Local energies for Rydberg atoms with blockade on an open ladder of three rungs

The bonds ⟨ij⟩ are 1–2, 1–3, 2–4, 3–4, 3–5, 4–6, 5–6. Each atom is 0 or 1 (excited, at energy δ), and bonded atoms are never both excited. Each allowed flip has amplitude −g. Enclose the lowest eigenvalue E₀ for
  (a) g = 1; δ = 2
  (b) g = 1 on sites 3, 4 and 2 elsewhere; δ = 0 on sites 3, 4 and −1 elsewhere
  (c) g = 1; δ = −1

Bounds are rounded outwards (lower ones down, upper ones up). Percentages come from the rounded numbers as printed.

(a) No off-diagonal element is positive, so by Perron–Frobenius some ground state is nonnegative and has every symmetry. Up to the site permutations (1 5)(2 6) and (1 2)(3 4)(5 6), the amplitudes (with their weights) are ψ₁ on 000000 (1), ψ₂ on 100000 (4), ψ₃ on 001000 (2), ψ₄ on 100100 (4), ψ₅ on 100010 (2), ψ₆ on 100001 (2), ψ₇ on 100110 (2). The weight w counts the configurations that share an amplitude. H is symmetric for the squared norm Σ wψ², and ⟨H⟩ = Σ wψ(Hψ)/Σ wψ². On the amplitudes, H acts as
  (Hψ)₁ = −4ψ₂ − 2ψ₃
  (Hψ)₂ = −ψ₁ + 2ψ₂ − ψ₄ − ψ₅ − ψ₆
  (Hψ)₃ = −ψ₁ + 2ψ₃ − 2ψ₄
  (Hψ)₄ = −ψ₂ − ψ₃ + 4ψ₄ − ψ₇
  (Hψ)₅ = −2ψ₂ + 4ψ₅ − ψ₇
  (Hψ)₆ = −2ψ₂ + 4ψ₆
  (Hψ)₇ = −2ψ₄ − ψ₅ + 6ψ₇
The row sums are −6, −2, −1, 1, 1, 2, 3, so E₀ ≥ −6 (Gershgorin).

For any positive ψ, the lowest level is a weighted average of the entry-by-entry ratios Hψ/ψ, as the overlap of ψ with that nonnegative ground state shows. So the least ratio is a lower bound (Barta), while ⟨H⟩ is an upper bound. ψ = (5, 2, 2, 1, 1, 1, 1) gives Hψ = (−12, −4, −3, −1, −1, 0, 3), with ratios −2.4, −2, −1.5, −1, −1, 0, 3. The least gives E₀ ≥ −12/5 = −2.4, and ⟨H⟩ = (−60 − 32 − 12 − 4 − 2 + 6)/(25 + 16 + 8 + 4 + 2 + 2 + 2) = −104/59 ≤ −1.7627.

ψ = (16, 6, 5, 2, 3, 2, 1) gives Hψ = (−34, −11, −10, −4, −1, −4, −1), with ratios of about −2.125, −1.83, −2, −2, −0.33, −2, −1. The least gives E₀ ≥ −17/8 = −2.125, and ⟨H⟩ = (−544 − 264 − 100 − 32 − 6 − 16 − 2)/(256 + 144 + 50 + 16 + 18 + 8 + 2) = −482/247 ≤ −1.9514.

ψ = (32, 11, 10, 4, 4, 4, 2) gives Hψ = (−64, −22, −20, −7, −8, −6, 0), with ratios −2, −2, −2, −1.75, −2, −1.5, 0. The least gives E₀ ≥ −2, and ⟨H⟩ = (−2048 − 968 − 400 − 112 − 64 − 48)/(1024 + 484 + 200 + 64 + 32 + 32 + 8) = −910/461 ≤ −1.9739.

Hence −2 ≤ E₀ ≤ −1.9739, a gap of 1.3% of the trial energy's depth below the best unsymmetrized configuration (at 0). Numerically (uncertified) E₀ ≈ −1.9777, so the lower bound has 85% of the slack.

(b) Now
  (Hψ)₁ = −8ψ₂ − 2ψ₃
  (Hψ)₂ = −2ψ₁ − ψ₂ − ψ₄ − 2ψ₅ − 2ψ₆
  (Hψ)₃ = −ψ₁ − 4ψ₄
  (Hψ)₄ = −ψ₂ − 2ψ₃ − ψ₄ − 2ψ₇
  (Hψ)₅ = −4ψ₂ − 2ψ₅ − ψ₇
  (Hψ)₆ = −4ψ₂ − 2ψ₆
  (Hψ)₇ = −4ψ₄ − ψ₅ − 2ψ₇
The row sums are −10, −8, −5, −6, −7, −6, −7, so E₀ ≥ −10.

ψ = (6, 5, 3, 3, 5, 4, 3) gives Hψ = (−46, −38, −18, −20, −33, −28, −23), with ratios of about −7.67, −7.6, −6, −6.67, −6.6, −7, −7.67. The least gives E₀ ≥ −23/3 ≥ −7.6667, and ⟨H⟩ = (−276 − 760 − 108 − 240 − 330 − 224 − 138)/(36 + 100 + 18 + 36 + 50 + 32 + 18) = −1038/145 ≤ −7.1586.

ψ = (15, 12, 6, 6, 11, 9, 7) gives Hψ = (−108, −88, −39, −44, −77, −66, −49), with ratios of about −7.2, −7.33, −6.5, −7.33, −7, −7.33, −7. The least gives E₀ ≥ −22/3 ≥ −7.3334, and ⟨H⟩ = (−1620 − 4224 − 468 − 1056 − 1694 − 1188 − 686)/(225 + 576 + 72 + 144 + 242 + 162 + 98) ≤ −7.1994.

ψ = (85, 69, 31, 33, 60, 53, 37) gives Hψ = (−614, −498, −217, −238, −433, −382, −266), with ratios of about −7.22, −7.22, −7, −7.21, −7.22, −7.21, −7.19. The least gives E₀ ≥ −614/85 ≥ −7.2236, and ⟨H⟩ = (−52190 − 137448 − 13454 − 31416 − 51960 − 40492 − 19684)/(7225 + 19044 + 1922 + 4356 + 7200 + 5618 + 2738) ≤ −7.2062.

Hence −7.2236 ≤ E₀ ≤ −7.2062, a gap of 0.33% of the trial energy's depth below the best unsymmetrized configuration (at −2). Numerically E₀ ≈ −7.2066, so the lower bound has 98% of the slack.

(c) Now
  (Hψ)₁ = −4ψ₂ − 2ψ₃
  (Hψ)₂ = −ψ₁ − ψ₂ − ψ₄ − ψ₅ − ψ₆
  (Hψ)₃ = −ψ₁ − ψ₃ − 2ψ₄
  (Hψ)₄ = −ψ₂ − ψ₃ − 2ψ₄ − ψ₇
  (Hψ)₅ = −2ψ₂ − 2ψ₅ − ψ₇
  (Hψ)₆ = −2ψ₂ − 2ψ₆
  (Hψ)₇ = −2ψ₄ − ψ₅ − 3ψ₇
The row sums are −6, −5, −4, −5, −5, −4, −6, so E₀ ≥ −6.

ψ = (4, 3, 3, 3, 3, 2, 4) gives Hψ = (−18, −15, −13, −16, −16, −10, −21), with ratios of about −4.5, −5, −4.33, −5.33, −5.33, −5, −5.25. The least gives E₀ ≥ −16/3 ≥ −5.3334, and ⟨H⟩ = (−72 − 180 − 78 − 192 − 96 − 40 − 168)/(16 + 36 + 18 + 36 + 18 + 8 + 32) = −413/82 ≤ −5.0365.

ψ = (11, 10, 8, 11, 12, 7, 16) gives Hψ = (−56, −51, −41, −56, −60, −34, −82), with ratios of about −5.09, −5.1, −5.125, −5.09, −5, −4.86, −5.125. The least gives E₀ ≥ −41/8 = −5.125, and ⟨H⟩ = (−616 − 2040 − 656 − 2464 − 1440 − 476 − 2624)/(121 + 400 + 128 + 484 + 288 + 98 + 512) ≤ −5.0792.

ψ = (61, 54, 45, 61, 64, 35, 89) gives Hψ = (−306, −275, −228, −310, −325, −178, −453), with ratios of about −5.02, −5.09, −5.07, −5.08, −5.08, −5.09, −5.09. The least gives E₀ ≥ −275/54 ≥ −5.0926, and ⟨H⟩ = (−18666 − 59400 − 20520 − 75640 − 41600 − 12460 − 80634)/(3721 + 11664 + 4050 + 14884 + 8192 + 2450 + 15842) ≤ −5.0806.

Hence −5.0926 ≤ E₀ ≤ −5.0806, a gap of 0.58% of the trial energy's depth below the best unsymmetrized configuration (at −3). Numerically E₀ ≈ −5.0808, so the lower bound has 98% of the slack.